Temple's bound with a proved gap for a 12-site piece of the triangular lattice in the Hubbard model

The sites, with one orbital each, lie on a triangular grid:

   1   2   3       4
 5       6   7   8   9
          10  11
            12

The 18 nearest-neighbour bonds are 1–2–3, 6–7–8–9, 10–11–12, 1–5, 2–6, 3–6, 3–7, 4–8, 4–9, 6–10, 7–10, 7–11, 8–11 and 10–12. The Hamiltonian is H = −t Σ hᵢⱼ + U Σ nᵢ↑nᵢ↓, where hᵢⱼ = Σσ (c†ᵢσ cⱼσ + h.c.) hops along a bond. Here t = 1 and U = 2, so energies are in units of t.

With six electrons and total spin 0, this finite lattice model has 15,730 multiplets, with energies E₀ ≤ E₁ ≤ …. We bound E₀ from both sides, using only products of the Hamiltonian with vectors.

Bounds are rounded outwards: lower ones (including Temple's ρ) down, and upper ones (the mean energies) up. Differences and percentages come from the printed numbers.

Temple's inequality says that a state with mean energy m and variance σ² gives E₀ ≥ m − σ²/(ρ − m), provided that m < ρ ≤ E₁. It follows from ⟨(H − E₀)(H − ρ)⟩ ≥ 0. A Ritz value for E₁ is an upper bound, so it can't serve as ρ. But the repulsion is positive, so no level Eⱼ falls as U grows, and at U = 0 all are known. The one-electron levels are −3.6401, −2.2144, −1.7191, −1.0820, −0.1475, 0.2406, 0.6882, 1, 1.3044, 1.5881, 1.9024 and 2.0795. Listing their occupations from the lowest up, the free singlets begin:

level | occupations | energy
E₀ | 222 | −15.1472
E₁ | 2211 | −14.5101
E₂ | 2121 | −14.0148
E₃ | 2202 | −13.8730
E₄ | 22101 | −13.5756
E₅ | 2112 | −13.3777

The free E₁ gives ρ = −14.511, but at U = 2 the best trial state has m = −13.7990607, which is above it. So start from E₄ ≥ −13.576 and raise U in steps, with the start and the steps planned from the numerical low spectrum up to the final U. Eⱼ ≥ x means that at most j levels lie below x, so finding i of them in a window under x leaves at most j − i below the window, there and at all larger U. Residuals verify each value to 10⁻⁴ (0.3 s in all, without the planning).

U | known | eigenvalues found below that | conclusion
0.35 | E₄ ≥ −13.576 | −13.5938 | E₃ ≥ −13.594
0.6 | E₃ ≥ −13.594 | −13.6028 | E₂ ≥ −13.603
1.4 | E₂ ≥ −13.603 | −13.6080 | E₁ ≥ −13.609

So ρ = −13.609 is valid at U = 2, whereas such a chain from E₂ or E₃ is estimated to end near −14.02 or −13.93. The trial states are Lanczos vectors grown from the free ground singlet, which has Σ⟨nᵢ↑nᵢ↓⟩ = 0.019 + 0.100 + 0.061 + 2×0.094 + 0.001 + 0.073 + 0.058 + 0.134 + 0.085 + 0.082 + 0.038 = 0.839, and so m ≈ −15.1472 + 2×0.839. The tridiagonal matrix begins with −13.47, −5.69, −3.08, −2.70, −1.26 on its diagonal and 1.49, 2.74, 5.56, 6.28 beside it. Lehmann's bound is Temple's for the vector of the same Krylov space that makes it highest. Widths are shares of the 0.330 that m gains in all.

Lanczos steps | m ≥ E₀ | σ² | ρ − m | Temple | width | Lehmann | width
0 | −13.469 | 2.21 | −0.140 | no bound | – | no bound | –
1 | −13.7442 | 0.248 | 0.1352 | −15.58 | 556% | −15.43 | 511%
2 | −13.769 | 0.0792 | 0.160 | −14.27 | 152% | −14.14 | 112%
3 | −13.779 | 0.0494 | 0.170 | −14.07 | 88% | −13.94 | 49%
4 | −13.785 | 0.0461 | 0.176 | −14.05 | 80% | −13.881 | 29%
6 | −13.794 | 0.01594 | 0.185 | −13.881 | 26% | −13.826 | 9.7%
8 | −13.7969 | 0.00627 | 0.1879 | −13.831 | 10% | −13.809 | 3.7%
10 | −13.7981 | 0.00311 | 0.1891 | −13.815 | 5.1% | −13.8028 | 1.4%
12 | −13.79873 | 0.001133 | 0.18973 | −13.8048 | 1.8% | −13.8007 | 0.60%
15 | −13.799009 | 0.000266 | 0.190009 | −13.8005 | 0.45% | −13.79948 | 0.14%
20 | −13.7990607 | 0.0000054 | 0.1900607 | −13.799090 | 0.0089% | −13.799076 | 0.0046%

Taking E₀ ≈ −13.7990607, after four steps the upper bound is off by 0.014 and Temple's by 0.25. The inequality allows the admixed states to sit at ρ, 0.190 above E₀, while their typical excitation energy σ²/(m − E₀) is 0.0461/0.014 ≈ 3.3. The numerical E₁ ≈ −13.304 in place of ρ would narrow Temple's last bracket by a factor of 2.60. Temple's last bound is −13.799090, and Lehmann's best gives −13.799076 ≤ E₀ ≤ −13.7990607. This singlet is nondegenerate, with the next at least 0.1900607 higher.